Stability against breakup of charges (+3, +2, −2, −2) of masses (10, 1, 1, 1)

Four point charges move in continuous three-dimensional space, with H = Σ pᵢ²/2mᵢ + Σᵢ<ⱼ qᵢqⱼ/rᵢⱼ and ħ = 1. Particles 1 to 4 have charges +3, +2, −2, −2 and masses 10, 1, 1, 1. E is the bottom of the spectrum, at zero total momentum, with identical particles symmetric in space. Labels such as 13 name groups of particles. Is there a bound state, and by how much?

All bounds are rounded outwards (lower ones down, upper ones up), with T and the required −V rounded up. Percentages come from the printed numbers and, except the first trial function's, are rounded down.

By the HVZ theorem the continuum starts at the lowest breakup into two fragments. A trial energy proves binding only against lower bounds on those. A fragment with no attraction counts as 0, and a pair with attraction −g/r and ν = 1/mᵢ + 1/mⱼ has −g²/(2ν). Triples are bounded below by a verified local energy (Barta) or by their pairs. Upper bounds come from Gaussians or from their own breakups. Rounded outwards:
13, 14: g = 6, ν = 1.1, energy [−16.3637, −16.3636]
23, 24: g = 4, ν = 2, energy −4
123, 124: [−16.3951, −16.3636], not shown to be below its pair 13
134: [−21.2592, −21.2122], at least 29% below its pair 13
234: [−4.2208, −4.1920], at least 4.8% below its pair 23

The breakups, up to symmetry, are:
fragments | their charges | energy
134 + 2 | −1, +2 | [−21.2592, −21.2122]
13 + 24 | +1, 0 | [−20.3637, −20.3636]
123 + 4 | +3, −2 | [−16.3951, −16.3636]
234 + 1 | −2, +3 | [−4.2208, −4.1920]
12 + 34 | +5, −4 | 0
The lowest is 134 + 2. If the lowest breakup has oppositely charged fragments, their 1/r tail binds them. So it's enough to get below the breakups whose fragments aren't oppositely charged, which lie at or above −20.3637 (13 + 24). The fragments 134 + 2 already do, so the system is bound whatever a trial function gives.

A first trial function is exp(−Σ aᵢⱼrᵢⱼ²), with a₁₃ = a₁₄ = 4.9, a₂₃ = a₂₄ = 0.19 and the rest zero. Its kinetic energy is (3/2)Σaν ≈ (3/2)(2 × 4.9 × 1.1 + 2 × 0.19 × 2) ≈ 17.31. Each ⟨1/r⟩ is √(8/(πΩ)), where Ω is the pair's resistance in a network of conductances aᵢⱼ: Ω₁₂ = 2.734, Ω₁₃ = Ω₁₄ = 0.2003, Ω₂₃ = Ω₂₄ = 2.730, Ω₃₄ = 0.3929. The potential energy is 6 × 0.9651 − 12 × 3.566 − 8 × 0.9658 + 4 × 2.546 ≈ −34.54. The total, about −17.23, is 19% short of −21.2592.

Sums of such Gaussians, symmetrized and with every aᵢⱼ locally optimized as a random search adds terms, under a growing cap on their widths, give in ball arithmetic the upper bounds U. Margins are relative, and rounded down.
Gaussians | U | margin below −21.2592 | below −21.2122 (no proof) | seconds
1 | −19.66 | −7.53% | −7.32% | 0.02
3 | −21.97 | 3.34% | 3.57% | 0.08
8 | −22.53 | 5.97% | 6.21% | 0.3
20 | −22.7727 | 7.11% | 7.35% | 1
60 | −22.8159 | 7.32% | 7.56% | 2.8
200 | −22.8191 | 7.33% | 7.57% | 12

U first passes −21.2592 with three Gaussians. The system is bound, by at least 1.55. A separate splitting of H into triples gives E ≥ −24.208, so the binding energy is at most 3.00.

In the last trial state (⟨1/r⟩ is rounded so as to raise the energy, and ⟨r⟩ is uncertified):
pairs | qᵢqⱼ | ⟨1/r⟩ | ⟨r⟩ | ⟨r⟩ of the pair alone
12 | +6 | 1.2435 | 1.04 | –
13, 14 | −6 | 4.2787 | 0.381 | 0.275
23, 24 | −4 | 1.3704 | 1.04 | 0.750
34 | +4 | 2.3024 | 0.582 | –
Its potential energy is thus V ≤ −45.637, and its kinetic energy is found to be T ≤ 19.805/m₁ + 1.2391/m₂ + 9.7999/m₃ + 9.7999/m₄. For other masses the same state, best dilated, gives E ≤ −V²/(4T). That proves binding if it's below each breakup whose fragments don't have opposite charges, since a 1/r tail binds any that do. For example:
change | T | E ≤ | those breakups ≥ | verdict
m₁ × 0.8 | 23.315 | −22.332 | −20.000 (13 + 24) | bound
m₁ × 1.25 | 22.424 | −23.219 | −20.667 (13 + 24) | bound
m₂ × 0.8 | 23.130 | −22.511 | −19.920 (13 + 24) | bound
m₂ × 1.25 | 22.572 | −23.067 | −20.809 (13 + 24) | bound
m₃ × 0.8 | 25.270 | −20.604 | −19.920 (14 + 23) | bound
m₃ × 1.25 | 20.860 | −24.960 | −24.000 (13 + 24) | bound
m₃ and m₄ × 0.8 | 27.720 | −18.783 | −16.889 (13 + 24) | bound
m₃ and m₄ × 1.25 | 18.900 | −27.549 | −24.445 (13 + 24) | bound
At the original masses it's enough that −V ≥ 44.052 > √(4 × 22.820 × 21.2592). The repulsions add up to at most 16.68 and can only raise thresholds, so they could all be 9.5% stronger.